A two-dimensional acceptor with heavy–light hole mixing

In effective atomic units H = ½p² + 0.3[(p_x² − p_y²)σ_x + 2p_xp_yσ_y] − 2σ_z − 1/r, with Pauli matrices σ for the two hole subbands. Enclose E, the lowest level with F_z = L_z + σ_z = 1, in the 2D continuum.

Bounds are rounded outwards (lower ones down, upper ones up), and each ε up to which W ≥ 0 is proved is rounded down. Gaps and percentages come from the printed numbers.

The bands' inverse masses are 0.4 and 1.6. At p = 0 the states σ_z = 1, −1 have energies −2 and 2, so the lowest edge is E₀ = −2. The kinetic energy is ½p·Gp for a 4×4 matrix G, whose symmetric choice has eigenvalues −0.2, 1 (×2) and 2.2. The momenta commute, so 0.6iε_abσ_z can be added to G_ab for free, which makes them 0.4 (×3) and 2.8.

The kinetic energy is at least 0.2p², and the sector's lowest Coulomb level has n = 1/2, so E ≥ −1/(2·0.4·0.5²) − 2 ≥ −7.000. From above, the trial function e^(−λr) with n, m, spin = 1/2, 0, ↑ has ⟨H⟩ = 0.5λ² − 2λ − 2, and λ = 2 gives E ≤ −4.

To prove E ≥ ε, show that H − ε has no negative eigenvalue. For a share t of the kinetic energy, write H − ε = [t(p² + λ²)/2 − 1/r] + W. The bracket is diagonal in the Sturmians, which are Coulomb functions with the common exponent λ and ⟨1/r⟩ = 1. Its entries are tλn − 1, with n = radial nodes + |m| + ½, so only the first few are negative. W is a sum of squares ‖Xψ‖². Projecting each Xψ on a few Sturmians can only lower it, and leaves a finite matrix (Bazley–Fox).

Take t = 0.39, λ = 4 and ε = −5.121, so that W = ½p·(G − 0.39)p + diag(0.001, 4.001). Drop the last term, which is positive. Let c₁ to c₁₀ be ψ's coefficients on (n, m, spin) = (1/2, 0, ↑), (3/2, 0, ↑), (5/2, 0, ↑), (5/2, 2, ↓), (7/2, 0, ↑), (7/2, 2, ↓), (9/2, 0, ↑), (9/2, 2, ↓), (11/2, 0, ↑), (11/2, 2, ↓). The bracket is nonnegative on all others, and on these it gives
  −0.22c₁² + 1.34c₂² + 2.9c₃² + 2.9c₄² + 4.46c₅² + 4.46c₆² + 6.02c₇² + 6.02c₈² + 7.58c₉² + 7.58c₁₀².
Projected on n ≤ 9/2, the term in p·(G − t)p adds
  0.5693(c₁ + (6/7)c₂ − (5/14)c₃ − 2.151c₄ − (1/2)c₅ − (15√30/61)c₆ − (9/14)c₇ − 0.9998c₈ − (5/14)c₉ − 0.5091c₁₀)²
  + 1.046(c₂ + (3/4)c₃ + (15√6/122)c₄ − (7/12)c₅ − 1.571c₆ − (3/4)c₇ − 1.166c₈ − (5/12)c₉ − 0.5939c₁₀)²
  + 1.373(c₃ + (10√6/61)c₄ + (5/9)c₅ + 0.2993c₆ − c₇ − (30√10/61)c₈ − (5/9)c₉ − 0.7919c₁₀)²
  + 0.09829(c₄ + 0.4228c₆ − 0.06333c₈ − 0.03225c₁₀)²
  + 1.356(c₅ + (6√30/61)c₆ − c₉ − (6√210/61)c₁₀)²
  + 0.1125(c₆ + 0.4609c₈ − 0.07626c₁₀)²
  + 0.1108(c₈ + (√21/7)c₁₀)²
  + 0.05934(c₁₀)².
The sum has the diagonal 0.349, 2.80, 4.93, 5.95, 6.74, 8.72, 8.22, 11.5, 9.61, 11.8. Eliminating c₁₀ down to c₁ gives the pivots 11.8, 8.90, 10.6, 7.10, 8.23, 5.68, 5.70, 3.78, 1.95, 0.027. With no negative pivots, E ≥ −5.121.

Now every square is projected on n ≤ N + 1. The upper bound is Rayleigh–Ritz's on n ≤ N, with its own λ, and both are checked in interval arithmetic.
N | functions | λ | t | lower | upper | gap/binding | seconds, given λ
1/2 | 1 | 4 | 0.39 | −5.21 | −4.00 | 0.47 | 0.03
3/2 | 2 | 3.5 | 0.39 | −4.92 | −4.00 | 0.35 | 0.03
5/2 | 4 | 3.5 | 0.39 | −4.76 | −4.47 | 0.11 | 0.03
9/2 | 8 | 3.5 | 0.39 | −4.670 | −4.570 | 0.038 | 0.03
13/2 | 12 | 3.5 | 0.39 | −4.640 | −4.589 | 0.020 | 0.03
19/2 | 18 | 3.5 | 0.39 | −4.622 | −4.5965 | 0.0098 | 0.04
27/2 | 26 | 3.5 | 0.39 | −4.612 | −4.5990 | 0.0050 | 0.04
39/2 | 38 | 3.5 | 0.39 | −4.6063 | −4.59989 | 0.0025 | 0.04
55/2 | 54 | 3.5 | 0.39 | −4.6035 | −4.60013 | 0.0013 | 0.05
79/2 | 78 | 3.5 | 0.39 | −4.6019 | −4.60021 | 6.5e-4 | 0.07
111/2 | 110 | 3.5 | 0.39 | −4.60109 | −4.60024 | 3.3e-4 | 0.09
159/2 | 158 | 3.5 | 0.39 | −4.60067 | −4.60024 | 1.7e-4 | 0.2
The binding energy obeys 2.60024 ≤ E₀ − E ≤ 2.60067, and relative gaps use its lower end. The earlier lower bounds fall short of the best upper one by 92% (heaviest mass) and 20% (the worked projection).

At N = 159/2 and λ = 3.5, a small t leaves more Sturmians with tλn < 1, and a large t makes W ≥ 0 fail sooner:
t | 1/(tλ) | W ≥ 0 is proved up to ε = | lower
0.04 | 7.14 | −2.245 | −4.612
0.1 | 2.86 | −2.613 | −4.6042
0.2 | 1.43 | −3.225 | −4.6019
0.39 | 0.733 | −4.389 | −4.60067

The best Ritz function's moments (uncertified), with the first trial's in brackets, are ⟨1/r⟩ ≈ 5.57 (4.00), ⟨r⟩ ≈ 0.382 (0.500), ⟨p²⟩ ≈ 9.39 (4.00) and ⟨σ_z⟩ ≈ 0.907 (1.00). The weights of abs(m) = 0 and 2 are 0.9537 and 0.0463.

Other levels, bounded the same way:
sector | level | lower | upper | level − E ≥ | ≤
F_z = 0 | 1 | −2.2369 | −2.2368 | 2.3633 | 2.3639
F_z = 2 | 1 | −2.2344 | −2.2343 | 2.3658 | 2.3664
F_z = −1 | 1 | −2.0862 | −2.0858 | 2.5140 | 2.5149

Varying the coefficient of −σ_z:
coefficient of −σ_z | E₀ | binding at least | at most
0 | 0 | 2.8839 | 2.8844
1 | −1 | 2.7121 | 2.7127
2 | −2 | 2.6002 | 2.6007
4 | −4 | 2.4624 | 2.4630
8 | −8 | 2.3250 | 2.3255